Three different atoms in a one-dimensional trap

Atoms A, B and C of masses 1, 1 and 3 move on a continuous line, each in a harmonic trap with ħ = ω = 1. Pairs repel by gδ(x − x′), with g(AB) = 2, g(AC) = 1 and g(BC) = 0.5. E is the second level of even parity of the internal motion, without the centre of mass's ½.

Bounds are rounded outwards (lower ones down, upper ones up). Gaps come from the printed numbers.

In mass-scaled coordinates this is a plane oscillator, where a pair of reduced mass μ makes a δ line of strength γ = g√μ: 2√(1/2) = 1.4142 for AB, 1√(3/4) = 0.86603 for AC and 0.5√(3/4) = 0.43301 for BC. Each ordering fills a wedge of angle φ, with cos²φ = (1/2) × (3/4)/1² = 3/8 (52.24°) for BAC, cos²φ = (1/2) × (3/4)/1² = 3/8 (52.24°) for ABC and cos²φ = (3/4) × (3/4)/3² = 1/16 (75.52°) for ACB. Free levels are 1, 3, 3, 3, 5, 5, 5, 5, …, and hard cores on all three pairs give 1 + 180°/52.24° in BAC, so 3 ≤ E ≤ 4.446.

In the free states with (2, 0), (1, 1) and (0, 2) quanta along and across AB, √π V = 1.4142 × [[1, 0, 0], [0, 0, 0], [0, 0, 1/2]] + 0.86603 × [[43/128, 0.0428, 45/128], [0.0428, 45/64, 0.2995], [45/128, 0.2995, 59/128]] + 0.43301 × [[43/128, −0.0428, 45/128], [−0.0428, 45/64, −0.2995], [45/128, −0.2995, 59/128]] ≈ [[1.851, 0.019, 0.457], [0.019, 0.913, 0.130], [0.457, 0.130, 1.306]], with eigenvalues 0.852, 1.102 and 2.116, so first order estimates 3 + 0.852/√π = 3.481.

Weinstein weakens each line by letting it act on only n Hermite modes. With G their free resolvent, each negative eigenvalue of 1/γ + G(ε) is a level lifted above ε. Take ε = 3.08 and the mode exp(−x²/2), which leaves 2.58 for the motion across. On one line G = Γ(−1.04)/2Γ(−0.54) = −3.4546. Between lines √π G = Σⱼ C(2j, j) 4⁻ʲ cos²ʲφ/(2j + 1 − ε):
AB and AC: −1/2.08 − (3/16)/0.08 + (27/512)/1.92 + (135/8192)/3.92 + 0.00541/5.92 + …, so the whole series gives G = −1.5750
AB and BC: −1/2.08 − (3/16)/0.08 + (27/512)/1.92 + (135/8192)/3.92 + 0.00541/5.92 + …, so G = −1.5750
AC and BC: −1/2.08 − (1/32)/0.08 + (3/2048)/1.92 + 7.63×10⁻⁵/3.92 + 4.17×10⁻⁶/5.92 + …, so G = −0.4912.
On AB, AC and BC, 1/γ + G = [[0.7071 − 3.4546, −1.5750, −1.5750], [−1.5750, 1.1547 − 3.4546, −0.4912], [−1.5750, −0.4912, 2.3094 − 3.4546]], with eigenvalues −4.77, −1.35 and −0.072. Of four free levels under 3.08, one can stay, so E ≥ 3.08. At 3.13, [[−1.381, −1.060, −1.060], [−1.060, −0.933, −0.400], [−1.060, −0.400, 0.222]] lifts two of four, too few.

Rayleigh–Ritz with polynomials in each wedge's polar coordinates gives upper bounds. Gaps are relative to the shift from 3, about 0.417.
n | trial functions | lower | upper | gap | time
1 | 7 | 3.08 | 4.21 | 271% | 90 ms
2 | 19 | 3.415 | 3.427 | 2.9% | 80 ms
4 | 61 | 3.41694 | 3.41707 | 0.031% | 0.11 s
8 | 127 | 3.417031 | 3.417061 | 0.0072% | 0.20 s
16 | 271 | 3.4170513 | 3.4170603 | 0.0022% | 0.39 s
32 | 433 | 3.4170572 | 3.4170602 | 0.00072% | 0.90 s
So 3.4170572 ≤ E ≤ 3.4170602. Eight modes give 3.027 without AB (whose trial ⟨V⟩ is 0.053), 3.155 without AC (whose trial ⟨V⟩ is 0.188) and 3.284 without BC (whose trial ⟨V⟩ is 0.106).

The same methods enclose the other low levels of this symmetry.
level | free | bounds (lower at n = 8) | all cores hard
lowest | 1 | [1.97734, 1.97803] | 1 + 180°/75.52° ≈ 3.383 in ACB
third | 3 | [3.420892, 3.420926] | 1 + 180°/52.24° ≈ 4.446 in ABC
fourth | 3 | [3.8468, 3.8483] | 3 + 180°/75.52° ≈ 5.383 in ACB
fifth | 5 | [5.082495, 5.082496] | 1 + 360°/75.52° ≈ 5.767 in ACB
sixth | 5 | [5.36206, 5.36220] | 3 + 180°/52.24° ≈ 6.446 in BAC

Scaling all couplings:
g(AB), g(AC), g(BC) | lower at n = 16 | upper
0.2, 0.1, 0.05 | 3.0475579 | 3.0475580
1, 0.5, 0.25 | 3.2255193 | 3.2255223
4, 2, 1 | 3.628429 | 3.628449
20, 10, 5 | 4.1228832 | 4.1228931